Blume–Capel model on the triangular bilayer, with J₁, J₁′ and D

The infinite triangular bilayer consists of the integer points (x, y, z) with z = 0 or 1, with metric R² = x² + xy + y² + z². Each site has a spin S = 0 or ±1, and H = Σ J SᵢSⱼ + Σ D Sᵢ², counting each pair once, with couplings labelled by symmetry class.

class | R² | example | pairs per site
1 | 1 | (0,0,0) to (1,0,0), Δz = 0 | 3
1′ | 1 | (0,0,0) to (0,0,1), Δz = ±1 | 1/2

Bound the ground-state energy per site, E₀, for (J₁, J₁′, D) = (2, −1, 1), (1, 1, 1) and (3, −3, 1).

With spatial averages Q = ⟨S²⟩ and C = ⟨SᵢSⱼ⟩, the energy per site is E = 3J₁C₁ + (1/2)J₁′C₁′ + DQ. An inequality that holds in every state of a small cluster can be averaged over all the cluster's symmetry images. That makes it a linear constraint on these moments in any configuration, periodic or not. Below, a, b, c, … are the values on a cluster's sites, in order, and brackets give the classes of their pairs. Each step adds a constraint that the last optimum violates, and minimizes E again. The steps were picked from a wider search, with the final certificate known.

For (2, −1, 1), E = Q + 6C₁ − (1/2)C₁′. Term by term, E ≥ −13/2 at the moments (Q, C₁, C₁′) = (0, −1, 1).
On the pair a (0,0,0), b (0,0,1) [in class 1′], the integer N = a−b has ⟨N⟩ = 0 and ⟨N²⟩ = 2Q − 2C₁′, so N(N−1) ≥ 0 gives L₁ = Q − C₁′ ≥ 0. It was −1 at the last optimum; now linear programming gives E ≥ −6 at (0, −1, 0).
On (0,0,0), (1,0,0) [in class 1], a² + b² + 2ab ≥ 0 in all 3² states, so L₂ = Q + C₁ ≥ 0. It was −1; now E ≥ −11/2 at (1, −1, 1).
On the equilateral triangle a (0,0,0), b (1,0,0), c (0,1,0) [all pairs in class 1], ab + ac + bc ≥ −1 in all 3³ states, so L₃ = 1 + 3C₁ ≥ 0. It was −2; now E ≥ −11/6 at (1/3, −1/3, 1/3).
On the sites of L₃, a² + b² + c² + 2ab + 2ac + 2bc ≥ 0 in all 3³ states, so L₄ = Q + 2C₁ ≥ 0. It was −1/3; now E ≥ −5/3 at (2/3, −1/3, 2/3).
The certificate is E + 5/3 = (1/2)L₁ + (5/3)L₃ + (1/2)L₄, in which no term is negative. From above, a search of periodic cells suggests S = −1 where x − y ≡ 0 mod 3; S = +1 for 1; otherwise S = 0 (6-site cell). Per cell SᵢSⱼ sums to −6 over 18 and 2 over 3 pairs, which matches the optimum, so E₀ = −5/3.
Relative to the ordering energy (a uniformly random configuration’s energy minus this one’s), 2/3 + 5/3 = 7/3, the gap went 207%, 186%, 164%, 7.1%, 0, and dropping one constraint reopens it to 7.1% (L₁), 36% (L₃) or 7.1% (L₄). For general couplings the multipliers are −J₁′/2 on L₁, (3J₁ − J₁′ − 2D)/3 on L₃ and (J₁′ + 2D)/2 on L₄. Varying D alone, the proof holds for 1/2 ≤ D ≤ 7/2. Below 1/2 the structure is beaten by S = −1 where y ≡ 0 mod 2; otherwise S = +1 (4-site cell), with moments (1, −1/3, 1).

For (1, 1, 1), E = Q + 3C₁ + (1/2)C₁′. With L₁ to L₄, E ≥ −5/6 at (2/3, −1/3, −1).
On the sites of L₁, a² + b² + 2ab ≥ 0 in all 3² states, so L₅ = Q + C₁′ ≥ 0. It was −1/3; now E ≥ −2/3 at (2/3, −1/3, −2/3).
The certificate is E + 2/3 = (2/3)L₃ + (1/2)L₄ + (1/2)L₅. Take S = −1 at (0,0,0), (1,0,1); S = +1 at (1,0,0), (0,0,1); otherwise S = 0, with periods (1,1,0), (−1,2,0) (6-site cell). Per cell SᵢSⱼ sums to −6 over 18 and −2 over 3 pairs, which matches the optimum, so E₀ = −2/3.
Relative to the ordering energy, 2/3 + 2/3 = 4/3, the gap went 13%, 0, and dropping one constraint reopens it to 25% (L₃), 13% (L₄) or 13% (L₅). As C₁′ = −2/3 + (2/3)L₃ − L₄ + L₅, any configuration within ε of E₀ has −2/3 − 2ε ≤ C₁′ ≤ −2/3 + 2ε.

For (3, −3, 1), E = Q + 9C₁ − (3/2)C₁′. With L₁ to L₅, E ≥ −7/2 at (1, −1/3, 1).
The certificate is E + 7/2 = L₁ + 3L₃ + (1/2)(1 − C₁′). Take S = −1 where y ≡ 0 mod 2; otherwise S = +1 (4-site cell). Per cell SᵢSⱼ sums to −4 over 12 and 2 over 2 pairs, which matches the optimum, so E₀ = −7/2.
Relative to the ordering energy, 2/3 + 7/2 = 25/6, dropping one constraint reopens the gap to 8.0% (L₁) or 36% (L₃). The simpler choice of S = +1 everywhere has moments (1, 1, 1), so the certificate's nonzero term is L₃ = 4, and it lies 3·4 = 12 above the lower bound.

The searches whose results were kept took 0.2 s.